Weighted clusters for the spin-1/2 Heisenberg model on the pendant-spin hexaboride net, J = (1, 0.8, 0.2)

Spins 1/2 sit on the infinite hexaboride net with one extra site hanging from every site. Its 3D cell has twelve sites (A1 to A6, B1 to B6), and A5(1,0,0) is A5 shifted by (1,0,0) cells. Each cell's 21 bonds form three symmetry classes:
class 1, J₁ = 1: A1–A2, A1–A3, A1–A4, A1–A6, A2–A3, A2–A4, A2–A5, A3–A5, A3–A6, A4–A5, A4–A6, A5–A6 (making octahedra)
class 2, J₂ = 0.8: A1–A5(1,0,0), A2–A6(0,−1,0), A3–A4(0,0,−1) (making dimers)
class 3, J₃ = 0.2: A1–B1, A2–B2, A3–B6, A4–B5, A5–B4, A6–B3 (to the pendant sites, making dimers)
H = Σ J Sᵢ·Sⱼ counts each bond once, with ħ = 1. Bound the ground-state energy per site, e.

Bounds are rounded outwards (lower ones down, upper ones up). Unless stated otherwise, gaps and percentages come from the printed numbers.

Let c₁, c₂, c₃ be the means of ⟨S·S⟩ over each class. Then e = c₁ + 0.2 c₂ + 0.1 c₃. Adding angular momenta shows 4c₁ + c₂ ≥ −7/4 on a five-arm star (A1, A2, A3, A4, A6, A5(1,0,0)), 4c₁ + c₂ + c₃ ≥ −2 on a six-arm star (A1, A2, A3, A4, A6, B1, A5(1,0,0)) and 3c₁ ≥ −3/4 on a triangle (A1, A2, A4). Multiplying by 0.1, 0.1 and 1/15 and summing gives e ≥ −0.4250.

Any state bounds e from above. These repeat a unit along the given cell vectors, perhaps with commuting or disjoint gates on top, so that interval arithmetic can evaluate them on the infinite lattice.
optimized unit | repeated by | e ≤
24 unentangled spins | (1,1,0) (1,0,1) (0,1,1) | −0.2 + 10⁻⁶
24 spins with 42 commuting gates exp(−iθSᶻSᶻ), one a bond, in local axes | (1,1,0) (1,0,1) (0,1,1) | −0.2601
two 11-site and two 1-site clusters | (1,1,0) (1,0,1) (0,1,1) | −0.2628
two 11-site and two 1-site clusters joined by four 4-site gates | (1,1,0) (1,0,1) (0,1,1) | −0.2741

For Anderson's cluster bound, spread one cell's total couplings, 12 for c₁, 2.4 for c₂ and 1.2 for c₃, over the matching terms in a cluster, to make an operator W. Averaged over its symmetry copies, ⟨W⟩ = 12e in the ground state, so e ≥ λ/12 for its lowest eigenvalue λ. The weights can be tuned, and other terms added with weights that cancel over equivalent places, since neither changes that average. These are six of 42 clusters tried with tuned weights, each the best trade-off of bound and simplicity in its size range, except IV, picked as a weaker contrast:
I, a class-2 bond with four of its ten neighbours: A1, A5(1,0,0), B1, A2, A3, A4
II, A1 with its six neighbours and one further site: A1, A2, A3, A4, A6, A5, A5(1,0,0), B1
III, a class-1 bond with its eight neighbours and one further site: A1, A2, A5, A6, A3, A4, B1, B2, A5(1,0,0), A6(0,−1,0), B3
IV, a class-1 square with six of its ten neighbours and two further sites: A1, A2, A5, A6, A3, A4, B5, B6, A1(−1,0,0), A2(0,1,0), A5(1,0,0), A6(0,−1,0)
V, a class-1 triangle with its nine neighbours and one further site: A1, A2, A4, A6, B2, A3, A5, A6(0,−1,0), B1, B5, A3(0,0,1), A5(1,0,0), B3
VI, B1 with its one neighbour and 14 further sites: B1, A1, A2, A3, A4, A6, A5, A5(1,0,0), B2, B3, B5, B6, A2(0,1,0), A3(0,0,1), A4(0,0,−1), A6(0,−1,0)

The table has certified lower bounds on e, with the number of free weights in brackets. The gap is from a row's best bound to the best trial state's energy, relative to that energy's magnitude, 0.2741.
cluster | sites | bonds by class | equal weights | tuned weights | added pair terms | added four-site terms | gap | seconds
I | 6 | 5+1+1 | −0.4165 | −0.3330 (2) | −0.3320 (4) | −0.3238 (10) | 18% | 0.1
II | 8 | 12+1+1 | −0.3507 | −0.3185 (2) | −0.3182 (3) | −0.3071 (9) | 12% | 0.3
III | 11 | 12+2+3 | −0.3331 | −0.3094 (10) | −0.3046 (32) | not run | 11% | 1
IV | 12 | 12+4+2 | −0.3299 | −0.3299 (1) | −0.3299 (3) | −0.3299 (23) | 20% | 0.7
V | 13 | 12+3+4 | −0.3150 | −0.3058 (9) | −0.3015 (32) | not run | 10% | 5
VI | 16 | 12+5+5 | −0.3007 | −0.2991 (4) | −0.2975 (18) | not run | 8.5% | 27
On VI, tuned weights close 6.0% of the gap from −0.3007 and added pair terms 6.0%. The 11 sites of III beat the 12 of IV by 0.0253.

Number the sites of VI from 1 to 16. Each row's terms share its weight evenly.
for | terms | equal weight | mean in a ground state of that W | tuned weight
c₁ | 2–3, 2–4, 2–5, 2–6 | 4 | −0.205 | 4.9
c₁ | 3–4, 3–5, 4–6, 5–6 | 4 | −0.162 | 4.2
c₁ | 3–7, 4–7, 5–7, 6–7 | 4 | −0.228 | 2.9
c₂ | 2–8 | 0.48 | −0.383 | 0.5
c₂ | 3–16, 4–15, 5–14, 6–13 | 1.92 | −0.392 | 1.9
c₃ | 1–2 | 0.24 | −0.266 | 0.2
c₃ | 3–9, 4–12, 5–11, 6–10 | 0.96 | −0.237 | 1
Equal weights let c₁ be −0.228 on 3–7 but −0.162 on the equivalent 3–4. Tuning gives these two terms the weights 0.73 and 1.1, and both means become −0.200 in a mixture of the tuned W's lowest states. For total Sᶻ = 0, 1, 2, 3, 4, W's lowest levels are −3.5888, −3.5888, −3.5640, −3.5123, −3.3506, and no other sector goes below the least of them. With these rounded weights, interval Cholesky factorization proves W ≥ −3.5889, so e ≥ −0.2991.

That optimum still tells apart operators that the lattice makes equivalent. Added terms equalize the sets (a), (b) and (c) in turn, each the best of up to four tried, using five of the 14 further free weights.
set | added terms | mean just before its turn | weight
(a) | S·S on 1–7 | −0.292 | −0.1
(a) | S·S on 3–10, 4–11, 5–12, 6–9 | −0.169 | 0.1
(b) | S·S on 3–13, 4–14, 5–15, 6–16 | −0.191 | 0.09
(b) | S·S on 7–8 | −0.267 | −0.09
(c) | S·S on 1–3, 1–4, 1–5, 1–6 | 0.092 | −0.33
(c) | S·S on 2–9, 2–10, 2–11, 2–12 | 0.087 | −0.36
(c) | S·S on 3–11, 3–12, 4–9, 4–10, 5–9, 5–10, 6–11, 6–12 | 0.102 | 0.21
(c) | S·S on 7–9, 7–10, 7–11, 7–12 | 0.096 | 0.48
The seven earlier weights are now 5.37, 4.24, 2.39, 0.61, 1.79, 0.28, 0.92. With this rounding, W ≥ −3.5740, so e ≥ −0.2979, a gain of 0.0012. With unrounded weights, the three steps bring 52%, 28% and 20% of the gain. The table's −0.2975 comes from a separate certificate, with all 18 free weights tuned to seven decimals.

The best lower bound is the table's entry for VI with added pair terms, whose certificate isn't printed. So −0.2975 ≤ e ≤ −0.2741, which is 0.0741 to 0.0975 below the unentangled state's −0.2. Diagonalizing 12 sites with periods (1,0,0) (0,1,0) (0,0,1) gives an uncertified −0.2087, which the upper bound rules out for the infinite lattice.
uncertified mean | optimum of cluster VI | best trial state | difference × coefficient in e
c₁ | −0.2001 | −0.1975 | 0.0026
c₂ | −0.3663 | −0.2584 | 0.0216
c₃ | −0.2418 | −0.2494 | −0.0008
The last column adds up to 0.0234, which is cluster VI's gap.

Retuning cluster V, without added terms, at other values of J₃ gives these bounds, beside its uncertified means:
J₃ | e ≥ | c₁ | c₂ | c₃
−0.4 | −0.3250 | −0.20 | −0.41 | 0.22
−0.2 | −0.3038 | −0.20 | −0.41 | 0.20
0 | −0.2866 | −0.21 | −0.39 | 0.03
0.4 | −0.3372 | −0.19 | −0.39 | −0.37
0.6 | −0.3789 | −0.17 | −0.34 | −0.46
1 | −0.4841 | −0.14 | −0.26 | −0.58
Used as a trial state at another J₃, the original ground state has energy e + (0.5 c₃)(J₃ − 0.2), which can't be below that row's bound. Since e ≤ −0.2741, J₃ = 0.6 gives c₃ ≥ (−0.3789 + 0.2741)/0.2 ≥ −0.524 and J₃ = 0 gives c₃ ≤ (−0.2866 + 0.2741)/(−0.1) ≤ 0.125.